Glauber dynamics of the Ising ferromagnet on the stack of honeycomb layers

Every site of the stack of honeycomb layers (each site has 3 in-plane bonds and 2 interlayer bonds) has a spin + or −. A configuration's weight has a factor 3/2 per in-plane bond with equal spins and 10/9 per interlayer bond with equal spins. At rate 1 each site is redrawn given the rest. Bound the generator's least nonzero decay rate Δ, for all large periodic systems whose sides are multiples of 6 cells.

All bounds and ranges are rounded outwards (lower limits down, upper ones up). The percentage width comes from the printed bounds.

Dobrushin's bound. A one-site difference between two coupled copies heals at rate 1. It spreads to a neighbour no faster than its influence, the total variation by which it changes that neighbour's law. So Δ ≥ 1 − Σ influence. Throughout, outside neighbours are treated as independent, even if shared or adjacent, which only adds cases. A site's law, as one neighbour (the partner) changes, with one row for each value of its odds:
other neighbours | odds +:− without the partner | P(+) if the partner is +, − | influence (decimals rounded up)
in-plane bond (largest only):
in-plane ++, interlayer ++ | 25:9 | 25/31, 50/77 | 375/2387
in-plane ++, interlayer +− | 9:4 | 27/35, 3/5 | 6/35
in-plane ++, interlayer −− | 729:400 | 2187/2987, 243/443 | 0.1837
in-plane +−, interlayer ++ | 100:81 | 50/77, 200/443 | 0.1979
in-plane +−, interlayer +− | 1:1 | 3/5, 2/5 | 1/5
in-plane +−, interlayer −− | 81:100 | 243/443, 27/77 | 0.1979
in-plane −−, interlayer ++ | 400:729 | 200/443, 800/2987 | 0.1837
in-plane −−, interlayer +− | 4:9 | 2/5, 8/35 | 6/35
interlayer bond:
in-plane +++, interlayer + | 15:4 | 25/31, 27/35 | 38/1085
in-plane +++, interlayer − | 243:80 | 27/35, 2187/2987 | 0.0393
in-plane ++−, interlayer + | 5:3 | 50/77, 3/5 | 19/385
in-plane ++−, interlayer − | 27:20 | 3/5, 243/443 | 114/2215
in-plane +−−, interlayer + | 20:27 | 200/443, 2/5 | 114/2215
in-plane +−−, interlayer − | 3:5 | 2/5, 27/77 | 19/385
in-plane −−−, interlayer + | 80:243 | 800/2987, 8/35 | 0.0393
in-plane −−−, interlayer − | 4:15 | 8/35, 6/31 | 38/1085
With the largest influences rounded up, 1 − (3·1/5 + 2·0.0515) gives Δ ≥ 0.297.

Pairs. Minus the generator is a sum H of projectors hₓ = 1 − (conditional average over site x), which commute unless adjacent, so H² ≥ H + Σ{h,h′} over bonds. Also {h,h′} ≥ −c(h + h′), with c the two sites' maximal correlation given the rest. The largest distinct values:
bond | their odds without each other | joint weights | c²
in-plane | 1:1, 1:1 | [[3,2], [2,3]] | 5²/(5·5·5·5) = 1/25
interlayer | 27:20, 27:20 | [[729,486], [486,400]] | 55404²/(1215·886·1215·886) = 0.00265
So the largest c on each bond equals the largest influence, and this gains nothing on Dobrushin.

Clusters. A semidefinite program shares the products in H² among the bonds and the connected sets of k sites, so that each set's Σb{h,h′} + Σah is ≥ 0 for every boundary. Then Δ ≥ 1 − Σa, summed over the sets that contain a site.
k | shapes | boundary cases | Δ ≥ (each a constant) | Δ ≥ (each a depends on the neighbours) | unknowns in the latter | seconds
2 | 2 | 81 | 0.297 | 0.337 | 34 | 0.05
3 | 3 | 927 | 0.312 | 0.345 | 163 | 2
Without the positive products of non-neighbours, k = 3 gives 0.343.

Upper bound. Δ ≤ ⟨H²⟩/⟨H⟩ for any test function. Take Σεₓuₓ, with u = 1, −1 on +, − and ε of one sign. With dₓ = hₓuₓ, the ratio is 1 + 2Σ_bonds Re(ε*ε′)⟨dd′⟩/Σ_sites |ε|²⟨d²⟩. Each average lies between its extremes over all boundary conditions of a surrounding patch:
patch | ⟨d²⟩ | ⟨dd′⟩ in-plane | ⟨dd′⟩ interlayer | Δ ≤
10 sites (0.02 s) | 0.826 to 0.902 | −0.169 to −0.148 | −0.043 to −0.0362 | 0.428
14 sites (0.04 s) | 0.846 to 0.897 | −0.168 to −0.15 | −0.0427 to −0.0368 | 0.417
20 sites (0.7 s) | 0.865 to 0.888 | −0.167 to −0.154 | −0.0424 to −0.0383 | 0.394
Per cell, the last is 1 + (−6·0.154 − 4·0.0383)/(2·0.888). So 0.345 ≤ Δ ≤ 0.394, a width of 12% of the upper bound.